The size of the ground state of a Coulomb, logarithmic and linear potential for charmonium, from energies alone

In the continuum in three dimensions, H = −0.625∇² + V(r), in GeV and GeV⁻¹, for two quarks of mass 1.6, with V(r) = −0.25/r + 0.2 ln r + 0.1r. Without its wavefunction, bound the ground state's kinetic energy ⟨T⟩, ⟨r²⟩, ⟨1/r⟩, the density at the origin, and the polarizability α, defined by the second-order shift −½αF² under a potential Fz. Each gap is relative to the middle of its interval.

Bounds are rounded outwards (lower ones down, upper ones up), and the least transition energy Δ is rounded down. Gaps and other percentages come from the printed numbers.

Validated node counts give 0.4440381 < E < 0.4440382 for the ground state, and put the lowest p level above 0.790493. So every dipole transition costs at least Δ = 0.346454. The Thomas–Reiche–Kuhn sum Σ(Eₙ − E)|⟨n|z|0⟩|² = 0.625 then gives ⟨r²⟩ ≤ 1.875/Δ ≤ 5.4120 and ⟨T⟩ ≥ 3Δ/4 ≥ 0.25984 (Bertlmann–Martin).

For any f, the ground-state energy E(δ) of H + δf is concave in δ, with slope ⟨f⟩ at 0. So ⟨f⟩ lies between (E(δ) − E)/δ and (E − E(−δ))/δ, which need only lower bounds on E(±δ) and the upper bound on E. A numerical wavefunction was used to choose the size of δ, but any δ gives valid bounds.

For f = T, which changes the mass:
δ | E(δ) above | lower | E(−δ) above | upper | gap
0.1 | 0.47127 | 0.272 | 0.41400 | 0.301 | 10%
0.02 | 0.4496906 | 0.2826 | 0.4382747 | 0.2882 | 2.0%
0.004 | 0.4451773 | 0.2847 | 0.4428944 | 0.2860 | 0.46%

For f = r², H − δf is unbounded below, which gives no upper bound:
δ | E(δ) above | lower
0.005 | 0.469027 | 4.99
0.001 | 0.4492150 | 5.176
0.0002 | 0.4450815 | 5.216

For f = 1/r:
δ | E(δ) above | lower | E(−δ) above | upper | gap
0.05 | 0.476531 | 0.649 | 0.410507 | 0.671 | 3.3%
0.01 | 0.4506186 | 0.6580 | 0.4374161 | 0.6623 | 0.65%
0.002 | 0.4453575 | 0.65965 | 0.4427170 | 0.66060 | 0.14%

For f = V′ = 0.05(5/r² + 4/r + 2):
δ | E(δ) above | lower | E(−δ) above | upper | gap
0.05 | 0.464662 | 0.412 | 0.422540 | 0.430 | 4.3%
0.01 | 0.4482291 | 0.4190 | 0.4398123 | 0.4226 | 0.86%
0.002 | 0.4448790 | 0.42040 | 0.4431958 | 0.42120 | 0.19%

From ⟨T⟩ ≤ 0.286, Heisenberg's inequality gives ⟨r²⟩ ≥ 1.40625/⟨T⟩ ≥ 4.9169, and its Coulomb version gives ⟨1/r⟩ ≤ √(⟨T⟩/0.625) ≤ 0.67647. The first is exact for a Gaussian and the second for an exponential. At the uncertified true values, ⟨T⟩ ≈ 0.28536, ⟨r²⟩ ≈ 5.2272 and ⟨1/r⟩ ≈ 0.66012, these two inequalities miss by 5.7% and 2.4%, while the sum rule misses ⟨r²⟩ by 3.5% and ⟨T⟩ by 8.9%.

Altogether 5.216 ≤ ⟨r²⟩ ≤ 5.412. Since α = 2Σ|⟨n|z|0⟩|²/(Eₙ − E), Cauchy–Schwarz with the sum rule gives α ≥ ⟨r²⟩²/2.8125 ≥ 9.67 (Kirkwood), and replacing each denominator by Δ gives α ≤ 2⟨r²⟩/(3Δ) ≤ 10.42. By Schwinger's identity, |ψ(0)|² = ⟨V′⟩/(2.5π) is between 0.05352 and 0.05363.

The same steps for other parameters, each with its own small δ:
- V = −0.25/r + 0.4 ln r + 0.1r has Δ = 0.46005 and 0.3450 ≤ ⟨T⟩ ≤ 0.3856, so 3.646 ≤ ⟨r²⟩ ≤ 4.076, which miss the uncertified 3.9079 by 6.7% and 4.3%. Concavity gives ⟨r²⟩ ≥ 3.898, so 5.40 ≤ α ≤ 5.91.